Density-matrix conditions for a C₁₂H₁₂ non-Kekulé diradical with one pentagon in the Hubbard model

The molecule is C₁₂H₁₂, with the SMILES [CH2]C(=C)C1=C(C([CH2])=C)C(=C)C=C1. Its 12 carbons, numbered in that order, have one π orbital each, and the 12 bonds are 1–2–3, 4–5–6–7, 9–10, 11–12, 2–4, 4–12, 5–9, 6–8 and 9–11. The Hamiltonian is H = −t Σ hᵢⱼ + U Σ nᵢ↑nᵢ↓, where hᵢⱼ = Σσ (c†ᵢσ cⱼσ + h.c.) hops along a bond. Here t = 1 and U = 4, so energies are in units of t.

We bound E₀, the lowest energy of this finite lattice model with 12 π electrons and any spin, by minimizing ⟨H⟩ under conditions that every two-electron density matrix obeys. The dual solutions are verified in interval arithmetic.

Bounds are rounded outwards (lower ones down, upper ones up, after a tiny safety margin that can shift even round values). Gaps, gains and their percentages come from the printed numbers.

The Hückel levels are −2.395, −1.696, −1.513, −0.873, −0.473, 0 (twice), 0.230, 1.073, 1.495, 1.904 and 2.247, so 12 free electrons leave an open shell, with two in the two orbitals at 0. The best determinant found, which breaks spin symmetry with |n↑ − n↓| up to 0.89, gives E₀ ≤ −5.195 and a Lanczos vector of spin 0 over 853,776 determinants gives E₀ ≤ −6.407, a correlation energy of 1.212.

Averaged over spin rotations and the four permutations of the atoms that preserve H, the one- and two-electron density matrices have 2967 distinct entries, which fix ⟨H⟩ and are tied by ⟨Σnᵢ⟩ = 12 and ⟨c†c(Σnᵢ − 12)⟩ = 0. Condition D asks for ⟨A†A⟩ ≥ 0 for every combination A of products cc, which gives blocks of 78 singlet and 66 triplet pairs. Alone, it lets all 66 electron pairs take the ground state of two electrons with the one-body terms divided by 11. That energy is at least −0.3915 for a singlet and −0.3719 for a triplet, so E₀ ≥ 66×(−0.3915) = −25.8390. This puts 10.24 electrons in one orbital.

Q does the same for c†c†, and G for c†c less a constant, with 144 charge and 144 spin operators. T1 and T2 ask for ⟨A†A + AA†⟩ ≥ 0 with A made of ccc or of c†cc, in which three-electron terms cancel. Here their terms lie on at most two atoms or on one of the 17 connected triples. Symmetry splits the blocks further.

conditions | largest block | seconds | E₀ ≥ | gap/correlation energy
DQ | 57 | 7.7 | −9.598 | 263%
DG | 102 | 23 | −7.042 | 52%
DQG | 102 | 26 | −6.953 | 45%
DQG + T1 | 120 | 32 | −6.793 | 32%
DQG + T2 terms within a bond | 102 | 26 | −6.953 | 45%
DQG + T2 terms on any two atoms | 286 | 40 | −6.776 | 30%
DQG + T1 + T2 | 370 | 67 | −6.661 | 21%

The optima found violate the missing conditions by these lowest eigenvalues, for A with a unit vector of coefficients over distinct products of spin orbitals.

optimum | Q (singlet, triplet) | G (charge, spin) | T1 (spin ½, 3/2) | T2 (spin ½, 3/2)
D | −4.6, −4.6 | −15, −51 | −4.1, −3.3 | −28, −27
DQ | imposed | −0.88, −0.69 | −0.13, −0.063 | −0.82, −0.68
DG | −0.068, −0.012 | imposed | −0.053, −0.029 | −0.074, −0.034
DQG | imposed | imposed | −0.017, −0.027 | −0.033, −0.034
DQG + T1 | imposed | imposed | imposed | −0.030, −0.028

A most violated T2 operator at the DQG optimum has 0%, 16% and 84% of its weight on one, two and three atoms. Of the 0.292 that T1 and T2 gain together, T1 alone brings 55% and T2 within bonds 0%. Taking one block out of DQG lowers its unrounded bound by 0.416 for G's spin block, 0.168 for G's charge block, 0.090 for D's singlets and 0.087 for Q's singlets, and by under 0.001 for D's triplets or Q's triplets. Some of the uncertified optimal moments compare with the symmetry-averaged trial state's as follows.

moment | DQ | DQG | all five | trial state
⟨n₁⟩ | 1.000 | 0.998 | 0.998 | 1.000
⟨n₂⟩ | 1.000 | 0.996 | 0.997 | 0.999
⟨n₄⟩ | 1.008 | 1.007 | 1.005 | 1.004
⟨n₅⟩ | 1.011 | 1.010 | 1.009 | 1.012
⟨n₆⟩ | 1.000 | 0.996 | 0.998 | 1.001
⟨n₁↑n₁↓⟩ | 0.035 | 0.051 | 0.053 | 0.056
⟨n₂↑n₂↓⟩ | 0.059 | 0.109 | 0.120 | 0.121
⟨n₄↑n₄↓⟩ | 0.059 | 0.103 | 0.117 | 0.121
⟨n₅↑n₅↓⟩ | 0.058 | 0.100 | 0.116 | 0.123
⟨n₆↑n₆↓⟩ | 0.060 | 0.110 | 0.120 | 0.122
⟨h₁₂⟩ | 1.137 | 0.970 | 0.968 | 0.980
⟨h₂₄⟩ | 0.611 | 0.754 | 0.757 | 0.688
⟨h₄₅⟩ | 1.213 | 0.908 | 0.980 | 1.096
⟨h₄,₁₂⟩ | 0.739 | 0.826 | 0.801 | 0.640
⟨h₅₆⟩ | 0.640 | 0.780 | 0.774 | 0.698
⟨S₁·S₂⟩ | −0.918 | −0.362 | −0.344 | −0.339
⟨S₂·S₄⟩ | −0.257 | −0.193 | −0.171 | −0.149
⟨S₄·S₅⟩ | −0.967 | −0.264 | −0.302 | −0.361
⟨S₄·S₁₂⟩ | −0.378 | −0.241 | −0.213 | −0.119
natural occupation 5 | 1.750 | 1.433 | 1.433 | 1.548
natural occupation 6 | 0.997 | 0.994 | 0.998 | 1.000
natural occupation 7 | 0.991 | 0.991 | 0.998 | 1.000
natural occupation 8 | 0.273 | 0.647 | 0.642 | 0.492

As U varies, the first three rungs give these lower bounds.

U | best determinant | trial spin | E₀ ≤ | DQ | DG | DQG | last gap/correlation energy
−4 | −29.232 | 0 | −30.504 | −264.001 | −31.143 | −31.018 | 40%
1 | −11.163 | 0 | −11.357 | −12.089 | −11.446 | −11.427 | 36%
2 | −8.617 | 0 | −9.292 | −11.013 | −9.570 | −9.515 | 33%
4 | −5.195 | 0 | −6.407 | −9.598 | −7.042 | −6.953 | 45%
8 | −2.713 | 0 | −3.675 | −7.893 | −4.462 | −4.392 | 75%
16 | −1.370 | 0 | −1.914 | −6.022 | −2.515 | −2.483 | 105%